Stability against breakup of charges (−2, +2, +1, −1, −1) of masses (3, 1.5, 1.5, 1, 1) in a plane

Five point charges move in a continuous plane, with H = Σ pᵢ²/2mᵢ + Σᵢ<ⱼ qᵢqⱼ/rᵢⱼ and ħ = 1. Particles 1 to 5 have charges −2, +2, +1, −1, −1 and masses 3, 1.5, 1.5, 1, 1. E is the bottom of the spectrum, at zero total momentum, with identical particles symmetric in space. Labels such as 12 name groups of particles. Is there a bound state, and by how much?

All bounds are rounded outwards (lower ones down, upper ones up). Percentages come from the printed numbers and, except the first trial function's, are rounded down.

By the HVZ theorem the continuum starts at the lowest breakup into two fragments. A trial energy proves binding only against lower bounds on those. A fragment with no attraction counts as 0, and a pair with attraction −g/r and ν = 1/mᵢ + 1/mⱼ has −2g²/ν. Triples are bounded below by a verified local energy (Barta) or by their pairs, and quadruples by a splitting into triples. Upper bounds come from Gaussians or from their own breakups. Rounded outwards:
12: g = 4, ν = 1, energy −32
13: g = 2, ν = 1, energy −8
24, 25: g = 2, ν = 5/3, energy −4.8
34, 35: g = 1, ν = 5/3, energy −1.2
123: [−32.077, −32.000], not shown to be below its pair 12
124, 125: [−32.070, −32.000], not shown to be below its pair 12
134, 135: [−8.014, −8.000], not shown to be below its pair 13
234, 235: [−4.808, −4.800], not shown to be below its pair 24
245: [−7.200, −7.173], at least 49% below its pair 24
345: [−1.351, −1.339], at least 11% below its pair 34
1234, 1235: [−33.866, −33.220]
1245: [−32.073, −32.000]
1345: [−8.012, −8.000]
2345: [−7.753, −7.244]

The breakups, up to symmetry, are:
fragments | their charges | energy
345 + 12 | −1, 0 | [−33.351, −33.339]
1234 + 5 | 0, −1 | [−33.866, −33.220]
124 + 35 | −1, 0 | [−33.270, −33.200]
123 + 45 | +1, −2 | [−32.077, −32.000]
1245 + 3 | −2, +1 | [−32.073, −32.000]
245 + 13 | 0, −1 | [−15.200, −15.173]
134 + 25 | −2, +1 | [−12.814, −12.800]
1345 + 2 | −3, +2 | [−8.012, −8.000]
2345 + 1 | +1, −2 | [−7.753, −7.244]
234 + 15 | +2, −3 | [−4.808, −4.800]
145 + 23 | −4, +3 | 0
The threshold is in [−33.866, −33.339].

A first trial function is exp(−Σ aᵢⱼrᵢⱼ²), with a₁₂ = 25, a₁₃ = 0.042, a₂₄ = a₂₅ = 0.015, a₃₄ = a₃₅ = 0.23 and the rest zero. Its kinetic energy is Σaν ≈ (25 × 1 + 0.042 × 1 + 2 × 0.015 × 5/3 + 2 × 0.23 × 5/3) ≈ 25.9. Each ⟨1/r⟩ is √(2π/Ω), where Ω is the pair's resistance in a network of conductances aᵢⱼ: Ω₁₂ = 0.03997, Ω₁₃ = 14.26, Ω₁₄ = Ω₁₅ = 16.65, Ω₂₃ = 14.27, Ω₂₄ = Ω₂₅ = 16.65, Ω₃₄ = Ω₃₅ = 4.135, Ω₄₅ = 8.163. The potential energy is −4 × 12.54 − 2 × 0.6638 + 4 × 0.6143 + 2 × 0.6636 − 4 × 0.6143 − 2 × 1.233 + 0.8773 ≈ −51.7. The total, about −25.8, is 24% short of −33.866.

Sums of such Gaussians, symmetrized and with every aᵢⱼ locally optimized as a random search adds terms, under a growing cap on their widths, give in ball arithmetic the upper bounds U. Margins are relative, and rounded down.
Gaussians | U | margin below −33.866 | below −33.339 (no proof) | seconds
1 | −26.1 | −23.0% | −21.8% | 0.1
4 | −32.8 | −3.15% | −1.62% | 0.5
12 | −33.2 | −1.97% | −0.417% | 1.4
35 | −33.332 | −1.58% | −0.0210% | 3.2
100 | −33.381 | −1.44% | 0.125% | 8.2
300 | −33.392 | −1.40% | 0.158% | 40

The best U is 0.053 below the fragments' own upper bound, but two upper bounds prove nothing. Binding stays unproved until 1234 + 5 can be shown to lie above −33.392. A separate splitting of H into triples gives E ≥ −34.70, so the binding energy is at most 1.37.

In the last trial state (⟨1/r⟩ is rounded so as to raise the energy, and ⟨r⟩ is uncertified):
pairs | qᵢqⱼ | ⟨1/r⟩ | ⟨r⟩ | ⟨r⟩ of the pair alone
12 | −4 | 15.906 | 0.126 | 0.125
13 | −2 | 1.3830 | 1.64 | 0.250
14, 15 | +2 | 0.94633 | 1.97 | –
23 | +2 | 1.2529 | 1.64 | –
24, 25 | −2 | 0.98845 | 1.97 | 0.417
34, 35 | −1 | 1.7386 | 1.34 | 0.833
45 | +1 | 0.74913 | 2.08 | –